Error bounds on the C3–O6 spin correlation in divinyl ketone

Divinyl ketone, C₅H₆O, is the planar all-trans zigzag CH₂–CH–C(O)–CH–CH₂, numbered 1 to 5 in that order, with O6 on C3. Its chain bonds lie in the yz plane at ±30° to +y, with the even atoms towards +z, and all its angles are 120°. Its bonds, and their symmetric copies, are C1–C2 = 1.34, C2–C3 = 1.50, C3–O6 = 1.22 and C–H = 1.09 Å. Ĥ is the Coulomb Hamiltonian of 6 π electrons (38 more are frozen) in 6 orbitals: π₁² π₂² π₃² of Hartree–Fock (RHF) in cc-pVDZ, and the 3 virtual π combinations closest to the STO-3G space. Its rounded integrals define a finite-basis problem, not the continuum one. Energies are in mEh, with totals counted from E(RHF) = −267.671 Eh. The Fock levels are π₁ −544 (45% on O6), π₂ −385 (26% each on C2 and C4), π₃ −379 (24% on O6), π₄ 161 (28% on C3), π₅ 276 (26% each on C1 and C5) and π₆ 402 (35% on C3). Percentages are uncertified weights of orbitals on atoms and, below, of vectors in excitations i → a of the RHF determinant (only the largest are listed).

ψ is the lowest of 95 ¹A₁ states (in C₂v), and A is the C3–O6 spin correlation, the scalar product of the π spins on the two atoms. Operators are projected on these states. Atomic orbitals are the valence STO-3G functions, projected on the active orbitals and Löwdin-orthogonalized. Enclose ⟨A⟩ in ψ from the means E, a and standard deviations σ, Δ of Ĥ, A in trial states φ: the normalized Møller–Plesset wavefunctions through a given order. A sharp floor under the second level may be used. Bounds are rounded outwards. Widths are taken from the printed bounds; other table entries, intermediate steps and diagnostics use unrounded values.

As an exception, ratios quoted in the text come from the printed numbers. Bounds on sin θ and the margin after ± are rounded up, and the worst-case cos θ down.

On the ¹A₁ states, verified factorizations give A₋ = −0.75 ≤ A ≤ A₊ = 0.25. The determinant's Δ² = 0.363² is 27% π₁² → π₄ π₆, 16% π₁² → π₄² and 12% π₃ → π₆, and its σ² = 245² is 13% π₂ π₃ → π₅ π₆, 12% π₂ π₃ → π₄ π₅ and 10% π₁² → π₄². The second ¹A₁ level (57% π₃ → π₄), rounded down, is β = 278. A verified Cholesky factorization of Ĥ − β plus a rank-one term proves that only ψ lies below it (this step needs the whole matrix, and is not timed below).

Write ψ = φ cos θ + χ sin θ, with χ ⊥ φ. Any admixture of levels above β adds to the spread of φ's energy, so (Temple, Eckart) tan θ ≤ σ/(β − E), which for order 1 is 109.5/(278 + 59.7): at worst, sin θ = 0.3085 and cos θ = 0.9512. If B ⪰ 0 has mean b in φ, Cauchy–Schwarz gives ⟨B⟩ ≥ ⟨ψ|B|φ⟩²/b ≥ (b cos θ − Δ sin θ)²/b for a positive bracket (Weinhold). Here a = −0.333 and Δ = 0.3735. For B = A + 0.75 the bracket is 0.417×0.9512 − 0.3735×0.3085 = 0.281, so ⟨A⟩ ≥ −0.75 + 0.281²/0.417 ≈ −0.57. For B = 0.25 − A the bracket is 0.583×0.9512 − 0.3735×0.3085 = 0.439, so ⟨A⟩ ≤ 0.25 − 0.439²/0.583 ≈ −0.08. Without Δ, the bound a ± (A₊ − A₋) sin θ = −0.333 ± 0.309 is 1.3 times as wide.

The same steps for each trial state, with the milliseconds taken to find it, give:
φ | dimension | ms | E | σ | a | Δ | sin θ ≤ | lower | upper
RHF | 1 | <0.1 | 0.0 | 245 | −0.278 | 0.363 | 0.662 | −0.73 | 0.21
order 1 | 31 | <0.1 | −59.7 | 110 | −0.333 | 0.374 | 0.309 | −0.57 | −0.08
order 2 | 89 | <0.1 | −72.1 | 58.5 | −0.365 | 0.376 | 0.165 | −0.49 | −0.23
order 3 | 95 | 0.1 | −75.5 | 33.1 | −0.383 | 0.376 | 0.0932 | −0.46 | −0.31
order 4 | 95 | 0.1 | −76.4 | 18.8 | −0.393 | 0.376 | 0.0531 | −0.433 | −0.352
order 6 | 95 | 0.2 | −76.8 | 5.67 | −0.401 | 0.376 | 0.0160 | −0.413 | −0.388
order 8 | 95 | 0.2 | −76.8 | 1.48 | −0.4021 | 0.376 | 0.00419 | −0.4053 | −0.3989

The RHF value, −0.27814, is first excluded by order 3, and order 8 proves that correlation in this space lowers ⟨A⟩ by 0.1207 to 0.1272. ⟨A⟩ is negative, as order 1 is the first to prove. Since separable states of two orbitals cannot go below −1/4, these two are entangled. The width at order 8 is 5.2% of 0.124, the distance from RHF's −0.278 to the uncertified true −0.402.

Diagonalization (uncertified) gives E₀ = −76.80 and ⟨A⟩ = −0.40207, and locates the slack. For some of the trial states, the table compares the bound on sin θ that an exact E₀ would allow with the true value, and then shows what the error χ is made of and how much it changes ⟨A⟩:
φ | E − E₀ | Eckart's √((E − E₀)/(β − E₀)) | true sin θ | χ | unsigned cosine of χ and (A − a)φ | linear term, sin 2θ ⟨χ, Aφ⟩ | ⟨A⟩ − a
order 1 | 17 | 0.22 | 0.17 | 66% doubles | 0.55 | −0.067 | −0.069
order 2 | 4.6 | 0.12 | 0.088 | 49% doubles | 0.56 | −0.037 | −0.037
order 3 | 1.3 | 0.062 | 0.046 | 39% doubles | 0.54 | −0.019 | −0.019
order 4 | 0.38 | 0.033 | 0.024 | 34% doubles | 0.50 | −0.0089 | −0.0088
order 6 | 0.030 | 0.0092 | 0.0060 | 34% doubles | 0.31 | −0.0014 | −0.0014

At order 2, the bound on sin θ is 1.9 times the truth: it allows for an error only 355 above E₀, while the root-mean-square excitation is 665.

With order 8's sin θ ≤ 0.00419, the same quantity at some other places (* averaged over equivalent places) is bounded too:
place | range | RHF | a | Δ | lower | upper
C1–C2* | [−0.75, 0.25] | −0.3432 | −0.4767 | 0.255 | −0.4789 | −0.4745
C2–C3* | [−0.5, 0.25] | −0.0273 | −0.0349 | 0.213 | −0.0367 | −0.0330
C1–C3* | [−0.5, 0.25] | −0.0072 | 0.0099 | 0.189 | 0.0083 | 0.0115
C1–C4* | [−0.75, 0.25] | −0.0007 | −0.0011 | 0.283 | −0.0035 | 0.0013
C1–C5 | [−0.75, 0.25] | −0.0019 | 0.0001 | 0.293 | −0.0024 | 0.0026
C1–O6* | [−0.5, 0.25] | −0.0169 | −0.0399 | 0.217 | −0.0417 | −0.0380
C2–C4 | [−0.75, 0.25] | −5×10⁻⁵ | 0.0007 | 0.286 | −0.0018 | 0.0031

This proves the order C1–C2 < C3–O6 < C1–O6 < C2–C3 < {C1–C4, C1–C5, C2–C4} < C1–C3, whereas RHF puts C1–C4 above C1–C3.

Varying C3–O6, with new orbitals, order 8 gives:
C3–O6 | β − E | σ | sin θ ≤ | range | a | Δ | lower | upper
1.10 Å | 394 | 1.06 | 0.00271 | [−0.75, 0.25] | −0.4041 | 0.375 | −0.4062 | −0.4020
1.22 Å | 355 | 1.48 | 0.00419 | [−0.75, 0.25] | −0.4021 | 0.376 | −0.4053 | −0.3989
1.30 Å | 322 | 1.87 | 0.00582 | [−0.75, 0.25] | −0.3969 | 0.377 | −0.4013 | −0.3924
1.50 Å | 236 | 3.23 | 0.0137 | [−0.75, 0.25] | −0.348 | 0.377 | −0.359 | −0.337